Quantum bond vibrations in the cation of heptalene, C₁₂H₁₀⁺

In a Su–Schrieffer–Heeger model without Coulomb terms, 11 π electrons in all, each of spin ½, move on 12 carbon atoms, bonded along 1–2–3–4–5–6–7–8–9–10–11–12–1, 4–10. The one-electron matrix h has −t on each of the 13 bonds, and each t is the coordinate of its own untruncated oscillator, with the potential (t − 1)²/κ and the quantum ω. In units of an unstrained bond's hopping, κ = 0.6 and ω = 0.2. Enclose the ground energy E, counted from the free oscillators' zero-point energy.

Bounds are rounded outwards (lower ones down, upper ones up), and both terms of a bond's energy are rounded so as to lower it. The tables' gaps come from the printed numbers.

At t = 1, det(x + h) = x(x − 1)(x + 1)(x² − 3)(x³ + x² − 3x − 1)(x⁴ − x³ − 5x² + 3x + 4). The occupied Hückel levels are −2.278, −1.732, −1.481, −1.317, −1.000, 0, the last singly, which before rounding give −15.618. A Lewis structure that doubles 1–12, 2–3, 4–5, 6–7, 8–9, at t = 1.6, gives E ≤ −5·2.6 = −13.

At any geometry the electrons' energy is at least −tr|X| − μ, with X = h − μ, and tr|X| ≤ tr(A + XA⁻¹X)/2 for every matrix A > 0. That is quadratic in the t's, so H lies above a set of softened harmonic oscillators. For μ = 0 and a diagonal A, each atom adds −A/2. A bond gains −ct², with c the mean of 1/A on its two atoms, and its ground energy is −c/(1 − κc) + (ω/2)(√(1 − κc) − 1).
A = 2.1, as in McClelland's bound, gives E ≥ −12·1.05 − 13(0.6667 + 0.0155) = −21.4686. Better, take A = 2 on the ten atoms with two bonds and 2.4 on the two atoms with three bonds:
eight bonds of type 2–2: c = 1/2, 1 − κc = 7/10, energy −0.7143 − 0.0164
four bonds of type 2–3: c = 11/24, 1 − κc = 29/40, energy −0.6322 − 0.0149
one bond of type 3–3: c = 5/12, 1 − κc = 3/4, energy −0.5556 − 0.0134
So E ≥ −(10·2 + 2·2.4)/2 − 8·0.7307 − 4·0.6471 − 1·0.569 = −21.403.

From above, relaxing the bonds to t = 1 + κp, with p the bond order, moves the levels to −3.06, −2.39, −2.02, −1.77, −1.41, 0, at an elastic cost of 2.848. From the unrounded levels, that determinant gives E ≤ −18.464, and mixing in states with one phonon and one electron–hole pair gives E ≤ −18.551 (30 ms). The tables give upper minus lower bound relative to the upper bound's gain over Hückel, here 2.933. The choice A = |X|, with μ at the Fermi level, makes the inequality exact at one geometry, but here μ lies on the half-filled level, so |X| is singular. The first two rows are worked above, and the last bound is a separate certificate with a full matrix A.
A | E ≥ | gap
a number | −21.4686 | 99%
by number of bonds | −21.403 | 97%
optimized (10 ms) | −19.033 | 16%

The optimized A leaves frequencies of 0.52, 0.53, 0.56, 0.60, 0.62, 0.65, 0.73, 0.75, 0.79, 0.82, 0.83, 0.84, 0.86 times ω. Against the determinant it loses 0.569, 32% of that in the potential's minimum and 68% in zero-point energy, while the phonon admixture gains 0.087. Uncertified:
bonds | relaxed t | mean t in the lower bound
1–2, 1–12, 6–7, 7–8 | 1.37 | 1.36
2–3, 5–6, 8–9, 11–12 | 1.41 | 1.40
3–4, 4–5, 9–10, 10–11 | 1.32 | 1.32
4–10 | 1.31 | 1.29

one change | range of relaxed t | E ≥, optimized A | E ≤ | gap
ω = 0.03 | as above | −18.648 | −18.479 | 5.9%
ω = 0.3 | as above | −19.219 | −18.587 | 21%
ω = 0.5 | as above | −19.554 | −18.648 | 30%
ω = 1 | as above | −20.293 | −18.767 | 48%
κ = 0.1 | 1.05 to 1.07 | −16.253 | −16.111 | 29%
κ = 0.2 | 1.10 to 1.14 | −16.825 | −16.601 | 23%
κ = 0.3 | 1.15 to 1.20 | −17.386 | −17.091 | 20%
κ = 1.2 | 1.57 to 1.89 | −22.270 | −21.450 | 14%
κ = 1.5 | 1.65 to 2.18 | −23.886 | −22.899 | 14%